Casimir inequalities for a spin-(½, ½, 1) Heisenberg strip with three sites, two triangles and two squares per cell

Each cell n ∈ ℤ has spins aₙ, bₙ and cₙ of lengths ½, ½ and 1 (ħ = 1), and

H = Σₙ [aₙ·bₙ + aₙ·aₙ₊₁ + bₙ·bₙ₊₁ + aₙ·bₙ₊₁ + bₙ·cₙ₊₁ + cₙ·aₙ₊₂ + cₙ·cₙ₊₁].

Bound the ground-state energy per cell, e, in exact rationals by adding angular momenta.

Bounds and percentage ranges are rounded outwards (lower ends down, upper ends up), but a fraction's decimal after ≈ is rounded to the nearest. The gap and percentages come from the printed bounds.

Averaged over n, let x = ⟨aₙ·bₙ⟩, y = ⟨aₙ·aₙ₊₁ + bₙ·bₙ₊₁⟩/2, z = ⟨aₙ·bₙ₊₁⟩, u = ⟨bₙ·cₙ₊₁ + cₙ·aₙ₊₂⟩/2 and v = ⟨cₙ·cₙ₊₁⟩, so that e = x + 2y + z + 2u + v. A block here is two groups of spins, with one coupling inside each and one between them. The pairs in a group of total length A add up to [A(A + 1) − Σs(s + 1)]/2, and groups of lengths A ≥ B have a scalar product in [−B(A + 1), AB]. A block's lowest level, averaged over its images under the lattice's symmetries, is a linear inequality on the means, and a linear program combines these.

Single bonds give x ≥ −3/4, y ≥ −3/4, z ≥ −3/4, u ≥ −1 and v ≥ −2, so e ≥ −3/4 − 3/2 − 3/4 − 2 − 2 = −7.

Blocks of three spins:
- (a₁ + b₁ + b₂)² ≥ 3/4 (spin ½ or more) puts its three pairs' sum at or above (3/4 − 3×3/4)/2, so x + y + z ≥ −3/4 (the last optimum had −9/4).
- b₁·(b₂ + c₂) ≥ −½×(3/2 + 1), so y + u ≥ −5/4 (was −7/4).
- c₂·(c₁ + c₃) ≥ −1×(2 + 1), so v ≥ −3/2 (was −2).
Then e = (x + y + z) + (y + u) + u + v ≥ −3/4 − 5/4 − 1 − 3/2 = −9/2 = −4.5. An optimal point is x = −1/4, y = −1/4, z = −1/4, u = −1, v = −3/2.

Blocks of four spins:
- b₂·(b₁ + b₃ + c₃) ≥ −½×(2 + 1), so 2y + u ≥ −3/2.
- c₂·(b₁ + c₁ + c₃) ≥ −1×(5/2 + 1), so u + 2v ≥ −7/2 (was −4).
- c₂·(b₁ + c₁ + a₄) ≥ −1×(2 + 1), so 2u + v ≥ −3 (was −7/2).
Then e = (x + y + z) + (1/2)(2y + u) + (1/6)(u + 2v) + (2/3)(2u + v) ≥ −3/4 − 3/4 − 7/12 − 2 = −49/12 ≈ −4.0833. An optimal point is x = −1/12, y = −1/3, z = −1/3, u = −5/6, v = −4/3.

Blocks of five spins:
- c₂·(b₁ + c₁ + c₃ + a₄) ≥ −1×(3 + 1), so u + v ≥ −2 (was −13/6).
Then e = (x + y + z) + (1/2)(2y + u) + (1/2)(u + v) + (1/2)(2u + v) ≥ −3/4 − 3/4 − 1 − 3/2 = −4. An optimal point is x = −1/4, y = −1/4, z = −1/4, u = −1, v = −1. Such blocks of six gain nothing in x, y, z, u and v alone.

Bring in the uncoupled p = ⟨bₙ·cₙ + cₙ·aₙ₊₁⟩/2 and q = ⟨aₙ·cₙ₊₁ + cₙ·bₙ₊₂⟩/2, which must cancel in the end:
- With a₁ + b₂ + c₂ of length 0, 1 or 2, 4 b₁·(a₁ + b₂ + c₂) + a₁·b₂ + a₁·c₂ + b₂·c₂ is at least 0 − 7/4 = −7/4, −4 − 3/4 = −19/4 or −6 + 5/4 = −19/4, so 4x + 4y + z + 4u + p + q ≥ −19/4.
- b₂·(a₁ + b₁ + b₃ + c₃) ≥ −½×(5/2 + 1), so 2y + z + u ≥ −7/4.
- With a₁ + b₂ of length 0 or 1, −c₂·(a₁ + b₂) + a₁·b₂ is at least 0 − 3/4 = −3/4 or −1 + 1/4 = −3/4, so z − p − q ≥ −3/4.
Then e = (1/2)(x + y + z) + (1/8)(4x + 4y + z + 4u + p + q) + (1/4)(2y + z + u) + (1/4)(2y + u) + (1/8)(z − p − q) + (u + v) ≥ −3/8 − 19/32 − 7/16 − 3/8 − 3/32 − 2 = −31/8 = −3.875. An optimal point is x = −1/8, y = −3/8, z = −1/4, u = −3/4, v = −5/4, p = 3/16, q = 5/16.

All two-group blocks of up to six among nine consecutive spins (ordered a₁, b₁, c₁, a₂, …), with 16 unknowns, give e ≥ −3.5888 from 16 inequalities, a separate certificate that is not printed. The uncoupled p and q were picked with hindsight, by trying subsets of the means in this program's certificate.

From above, take products of blocks in which two groups at full length are coupled to their least total spin. The projection theorem gives the moments, and a bond between blocks has their product. Periods of 1, 2 and 3 cells were searched.
- Single spins, repeated every two cells: point a₁, b₂, c₂ up and b₁, c₁, a₂ down. Then x = −1/4, y = −1/4, z = 1/4, u = −1/2 and v = −1, so e ≤ −5/2 = −2.5.
- Pairs: nothing lower was found.
- Up to four spins, repeated every two cells: couple b₁ + a₂ + c₃ (spin 2) with b₂ to total spin 3/2, pointing down, so that, for example, ⟨b₁·b₂⟩ = −3/8, ⟨b₂·c₃⟩ = −3/4, ⟨bᶻ₁⟩ = −9/20, ⟨cᶻ₃⟩ = −9/10 and ⟨bᶻ₂⟩ = 3/10; point a₁, c₂ up. Then x = (−9/40 − 3/8)/2 = −3/10, y = (−2×9/40 − 3/8 − 27/200)/4 = −6/25, z = (3/20 + 81/400)/2 = 141/800, u = (−3×9/20 − 3/4)/4 = −21/40 and v = −9/10, so e ≤ −2043/800 ≈ −2.5538.

Numerically, weighted clusters of 11 spins certify e ≥ −3.486 (0.6 s for the best cluster tried), and a matrix-product state of bond dimension 32 certifies e ≤ −3.289 (2 s). The gap between the rational bounds −3.5888 (from all two-group blocks) and −2043/800 is 1.035, about 31% of |e| ≈ 3.289. By the numerical bounds, the rational lower bound's own error is 9 to 29% of that gap.

The matrix-product state has x = −0.211, y = −0.331, z = 0.105, u = −0.675, v = −1.172, p = 0.441 and q = 0.275 (uncertified). Its excess over −31/8, which includes its own error, is the sum of each inequality's slack times its multiplier:

inequality | slack | multiplier | product
x + y + z ≥ −3/4 | 0.313 | 1/2 | 0.157
4x + 4y + z + 4u + p + q ≥ −19/4 | 0.703 | 1/8 | 0.088
2y + z + u ≥ −7/4 | 0.518 | 1/4 | 0.130
2y + u ≥ −3/2 | 0.163 | 1/4 | 0.041
z − p − q ≥ −3/4 | 0.139 | 1/8 | 0.017
u + v ≥ −2 | 0.153 | 1 | 0.153

These products, from the rounded means, add up to 0.586.

With coupling J on the v bonds, e = x + 2y + z + 2u + Jv. Leaving out the uncoupled pairs, the inequalities above give:

J | optimal x, y, z, u, v | e ≥
0 to 3/2 | −1/4, −1/4, −1/4, −1, −1 | −3 − J
3/2 to 4 | −1/4, −1/2, 0, −1/2, −3/2 | −9/4 − (3/2)J